The vertical singlet–triplet gap of 1-phenylpyrrole, by partitioning

1-Phenylpyrrole, C₁₀H₉N, has the SMILES c1ccc(-n2cccc2)cc1, whose order numbers its heavy atoms. It is held planar, with these (y, z) in Å and their images under y → −y: C1 (0, −3.19), C2 (−1.20, −2.48), C3 (−1.21, −1.09), C4 (0, −0.37), N5 (0, 1.05), C6 (1.12, 1.87), C7 (0.71, 3.18). Hydrogens lie on the outer bisectors, with C–H = 1.09 Å. Ĥ is the Coulomb Hamiltonian of 8 of its 12 valence π electrons (68 electrons in all are frozen) in 8 orbitals: π₃² π₄² π₅² π₆² of Hartree–Fock (RHF) in 6-31G, and the lowest 4 of the 5 virtual π combinations closest to the STO-3G space. Its rounded integrals define a finite-basis problem, not the continuum one. Energies are in mEh, with totals counted from E(RHF) = −438.184 Eh. The Fock levels are π₃ −388 (21% each on C7 and C8), π₄ −347 (26% each on C10 and C3), π₅ −301 (36% each on C6 and C9), π₆ −297, π₇ 198 (25% on C4), π₈ 226 (26% each on C11 and C2), π₉ 299 (20% each on C6 and C9) and π₁₀ 363 (36% each on C7 and C8). Percentages are uncertified weights of orbitals on atoms and, below, of vectors in excitations i → a of the RHF determinant (only the largest are listed). The active orbitals are then relaxed to minimize the mean energy of the two states below (CASSCF), and keep their names.

Bound G = E(triplet) − E(singlet) between the lowest states of each spin in these orbitals (labels in C₂v), from growing sets of perturbatively selected configurations. Bounds are rounded outwards. Widths are taken from the printed bounds; other table entries, intermediate steps and diagnostics use unrounded values.

As an exception, the bounds on G come from the printed bounds on the two energies. The Ritz bound U is rounded up.

Each set starts from the heaviest configuration in its spin's lowest state, as found by an untimed diagonalization. The kept configurations give a Ritz bound U, with residual r. Replacing Ĥ's block among the others by anything smaller gives a lower bound, as a small Schur complement. Two choices are a flat floor q, and a scaled diagonal U + κ(D − U), with D each configuration's mean energy. The best q and κ are found from that whole block, and proved by Cholesky factorizations. For small r, the scaled bound is usually about U − e₂/κ, where e₂ = Σr²/(D − U) is the second-order correction.

The singlet (900 ¹A₁ states) starts from RHF's occupations. Its largest second-order terms are 10.9 (π₄² → π₈²), 7.88 (π₄ π₆ → π₇ π₈) and 6.22 (π₅² → π₁₀²). With a residual norm of 234.51 and q = 169, the flat bound is 85.24 − √(83.76² + 234.51²) ≈ −163.8.
kept | ms | U | ‖r‖ | q | flat bound | e₂ | κ | scaled bound | state that limits κ
1 | 220 | 1.5 | 235 | 169 | −163.8 | 79.0 | 0.31 | −148.0 | 21% π₅ → π₁₀
5 | 230 | −22.7 | 192 | 177 | −140.3 | 47.5 | 0.38 | −117.9 | 16% π₅ → π₁₀
20 | 220 | −53.6 | 140 | 195 | −124.7 | 20.6 | 0.45 | −98.9 | 22% π₅ π₆ → π₇ π₈
67 | 210 | −73.1 | 80.5 | 212 | −100.9 | 4.85 | 0.54 | −83.1 | 14% π₃ π₄ → π₇ π₁₀
177 | 260 | −77.7 | 36.4 | 221 | −83.1 | 0.873 | 0.56 | −79.5 | 15% π₅² π₆² → π₇ π₈² π₉
406 | 460 | −78.71 | 11.8 | 307 | −79.17 | 0.0830 | 0.59 | −78.87 | 22% π₃ π₅ π₆ → π₇² π₈
With 177 kept, the scaled bound is 0.69 under the uncertified −78.806, and the flat one 4.3. Plain U − e₂ is no bound: with 1 kept it gives −77.5, above that −78.806.

The triplet (1184 ³B₂ states) starts from π₅ → π₇. Left outside is a state that is 53% π₆ → π₈, too low for a useful κ. With a residual norm of 217.60 and q = 150, the flat bound is 193.64 − √(43.64² + 217.60²) ≈ −28.3.
kept | ms | U | ‖r‖ | q | flat bound | e₂ | κ | scaled bound | state that limits κ
1 | 270 | 237.3 | 218 | 150 | −28.3 | – | – | – | 53% π₆ → π₈
7 | 480 | 152.7 | 206 | 215 | −26.3 | 66.3 | 0.17 | −5.3 | 40% π₆ → π₁₀
30 | 460 | 120.9 | 166 | 286 | 13.3 | 35.9 | 0.32 | 34.8 | 30% π₄ π₅ → π₈ π₉
81 | 500 | 90.0 | 112 | 290 | 20.9 | 13.6 | 0.42 | 50.1 | 20% π₃ → π₈
221 | 490 | 77.7 | 64.9 | 292 | 15.8 | 3.41 | 0.47 | 69.6 | 16% π₃ → π₈
533 | 940 | 74.15 | 26.4 | 403 | 71.38 | 0.477 | 0.56 | 73.22 | 18% π₆² → π₇ π₈
With 221 kept, the scaled bound is 4.0 under the uncertified 73.589, and the flat one 58. Plain U − e₂ is no bound: with 7 kept it gives 86.4, above that 73.589. Ignoring the signs outside the kept 221, as Gershgorin's discs do, would cut κ from 0.47 to −0.54.

Factorizations show that no other symmetry of either spin in this space falls below its bound. Row by row, with the better lower bound, G lies in [−29.8, 385.3], [17.4, 270.6], [88.4, 219.8], [123.2, 173.1], [147.3, 157.2] and [151.93, 153.02]. The last is [4.134, 4.164] eV, with a width of 0.72% of the uncertified |G| = 152.4 mEh. In this space the singlet is lower, as row 2 is the first to show.